Handy–Bessis bounds for the potential 3/r + r² (four dimensions, ℓ = 2)

A particle in four dimensions has H = p² + V(r), with V = 3/r + r² and ħ = 2m = 1. Its angular momentum is ℓ = 2. Bound the lowest level of this sector, E₀.

Bounds, including derived ones, are rounded outwards (lower ones down, upper ones up). Widths and widening factors come from the printed numbers, and keep two significant digits.

The reduced radial function u obeys −u″ + Uu = Eu, with U = 8.75r⁻² + 3r⁻¹ + r², and vanishes at the origin like r^(7/2). The lowest state has no node, so μₜ = ∫rᵗ Gu dr, with G = r^(7/2), are the moments of a positive measure. For a test function Gh, (H − E)Gh = GR with
  R = −h″ − 7r⁻¹h′ + (r² + 3r⁻¹ − E)h.
At E = E₀, ∫GRu dr = 0. Taking h = rᵗ gives
  μₜ₊₂ − Eμₜ + 3μₜ₋₁ − t(t + 6)μₜ₋₂ = 0
With μ₀ = 1, in terms of E, μ₁ and μ₋₁,
  μ₂ = E − 3μ₋₁
  μ₃ = −3 + Eμ₁ + 7μ₋₁
  μ₄ = 16 + E² − 3μ₁ − 3Eμ₋₁
  μ₅ = −6E + 27μ₁ + E²μ₁ + 9μ₋₁ + 7Eμ₋₁

Their Hankel matrix must be positive, also when weighted by r⁻¹. For instance,
  μ₂ − μ₁² = E − 3μ₋₁ − μ₁² ≥ 0
  μ₁μ₃ − μ₂² = −E² − 3μ₁ + 6Eμ₋₁ + Eμ₁² + 7μ₁μ₋₁ − 9μ₋₁² ≥ 0
Where that fails, some h has R > 0, which the integral above forbids at E₀. At E = 9.1,
  h = r⁴ − 16r³ + 97r² − 264r + 272.6
  h′ = 4r³ − 48r² + 194r − 264
  h″ = 12r² − 96r + 194
  R = r⁶ − 16r⁵ + 87.9r⁴ − 115.4r³ − 698.1r² + 3125.4r − 4824.66 + 2665.8r⁻¹
R is positive for r > 0, with minimum 1.3 at r ≈ 1.87. As h > 0 too, the local energy E + R/h exceeds E, and E₀ > 9.1 (Barta).
At E = 9.8,
  h = r⁶ − 20r⁵ + 160r⁴ − 639r³ + 1267r² − 964.6r − 91.56
  h′ = 6r⁵ − 100r⁴ + 640r³ − 1917r² + 2534r − 964.6
  h″ = 30r⁴ − 400r³ + 1920r² − 3834r + 2534
  R = r⁸ − 20r⁷ + 150.2r⁶ − 440r⁵ − 433r⁴ + 6877.6r³ − 20825.16r² + 30507.08r − 22268.512 + 6477.52r⁻¹
R is positive for r > 0, with minimum 0.17 at r ≈ 2.31. Here h changes sign at r ≈ 3.52. Kept only where h < 0, so that hR < 0, the test function is a trial state of energy below E, so E₀ < 9.8.
The table has the best bounds found as more moments are used, each with an exactly checked h. Diagonalization guides the search for E. The interval's width is relative to the first excitation energy in this sector, E₁ − E₀ ≈ 3.91.

moments up to | matrix size | E₀ | width | seconds
r² | 2 | ≥ 3.8 | — | 0.02
r⁴ | 3 | ≥ 8.1 | — | 0.02
r⁶ | 4 | [9.27, 13.9] | 1.2 | 0.04
r⁸ | 5 | [9.28, 9.77] | 0.13 | 0.04
r¹⁰ | 6 | [9.54, 9.68] | 0.036 | 0.04
r¹² | 7 | [9.609, 9.632] | 0.0059 | 0.05
r¹⁴ | 8 | [9.6096, 9.6158] | 0.0016 | 0.06
r¹⁶ | 9 | [9.6138, 9.6151] | 3.3×10⁻⁴ | 0.07
r²⁰ | 11 | [9.614445, 9.614488] | 1.1×10⁻⁵ | 0.1
r²⁴ | 13 | [9.61447967, 9.6144806] | 2.4×10⁻⁷ | 0.2

With moments up to r¹⁰: leaving out the matrix weighted by r⁻¹ widens the interval to [4.2, 20.1], by a factor of 110. Any positive factor may multiply both the measure and the test function, which changes the recursion. With moments up to r¹⁰, and factors scaled to the diagonalized state's size:

factor | E₀ | width
exp(−0.8r) | [9.593, 9.645] | 0.013
exp(−2r) | [9.6110, 9.633] | 0.0056
exp(−5r) | [9.570, 9.630] | 0.015
exp(−0.2r²) | [9.6126, 9.6177] | 0.0013
exp(−0.5r²) | [9.61447994, 9.61447996] | 5.1×10⁻⁹
exp(−r²) | ≤ 9.68 | —

With the factor exp(−0.5r²),
  R = −h″ + (2r − 7r⁻¹)h′ + (8 + 3r⁻¹ − E)h
  [2(t + 4) − E]μₜ + 3μₜ₋₁ − t(t + 6)μₜ₋₂ = 0
At E = 9.613,
  h = r⁴ + 400r³ − 5000r² + 130000r + 307000
  h′ = 4r³ + 1200r² − 10000r + 130000
  h″ = 12r² + 2400r − 10000
  R = 6.387r⁴ + 1757.8r³ − 10775r² + 24510r − 25191 + 11000r⁻¹
R is positive for r > 0, with minimum 390 at r ≈ 2.02. Also h > 0, so E₀ > 9.613.
At E = 9.616,
  h = r⁴ − 20r³ + 230r² − 5700r − 13260
  h′ = 4r³ − 60r² + 460r − 5700
  h″ = 12r² − 120r + 460
  R = 6.384r⁴ − 84.68r³ + 448.32r² − 958.8r + 648.16 + 120r⁻¹
R is positive for r > 0, with minimum 8.4 at r ≈ 2.03. Here h changes sign at r ≈ 22.3, so E₀ < 9.616.

moments up to | E₀ with this factor | width | seconds
r² | [9.603, 9.6188] | 0.0040 | 0.03
r⁴ | [9.61433, 9.61456] | 5.9×10⁻⁵ | 0.03
r⁶ | [9.6144760, 9.6144823] | 1.6×10⁻⁶ | 0.03
r⁸ | [9.61447981, 9.61448004] | 5.9×10⁻⁸ | 0.04

Together, these bounds put E₀ in [9.61447994, 9.61447996].

Perturbation theory about the Coulomb potential −14/r, whose lowest state is r^(7/2) exp(−2r), multiplies that state by 1 + h₁ + h₂ + …, with
  h₁ = (1632r − 189r² − 56r³)/672
  h₂ = (48293055r² − 11984280r³ − 2429700r⁴ + 479808r⁵ + 62720r⁶)/18063360
Its partial sums, of the terms as rounded, compare with the best bounds on E₀ as follows.

order | energy term | sum | (sum − nearer bound)/(E₁ − E₀)
0 and 1 | 143/14 ≈ 10.214 | 10.214 | 0.15
2 | ≈ −1.491 | 8.723 | −0.23
3 | ≈ 4.482 | 13.205 | 0.92
4 | ≈ −31.441 | −18.236 | −7.1
5 | ≈ 314.665 | 296.429 | 73

Let E* be the lowest level for ℓ = 3. With test functions r^(9/2) exp(−0.5r²) h,
  R = −h″ + (2r − 9r⁻¹)h′ + (10 + 3r⁻¹ − E)h
  [2(t + 5) − E]μₜ + 3μₜ₋₁ − t(t + 8)μₜ₋₂ = 0
  μ₋₁ = (−10 + E)/3
At E = 11.424,
  h = r⁴ + 400r³ − 5000r² + 95000r + 289000
  h′ = 4r³ + 1200r² − 10000r + 95000
  h″ = 12r² + 2400r − 10000
  R = 6.576r⁴ + 1833.4r³ − 11728r² + 26520r − 26536 + 12000r⁻¹
R is positive for r > 0, with minimum 120 at r ≈ 2.36. Also h > 0, so E* > 11.424.
At E = 11.427,
  h = r⁴ − 20r³ + 220r² − 4000r − 11900
  h′ = 4r³ − 60r² + 440r − 4000
  h″ = 12r² − 120r + 440
  R = 6.573r⁴ − 88.46r³ + 458.06r² − 972r + 581.3 + 300r⁻¹
R is positive for r > 0, with minimum 6.8 at r ≈ 2.34. Here h changes sign at r ≈ 20.3, so E* < 11.427.
Moments up to r⁸ put E* in [11.42542672, 11.42542690], and E* − E₀ in [1.81094676, 1.81094696].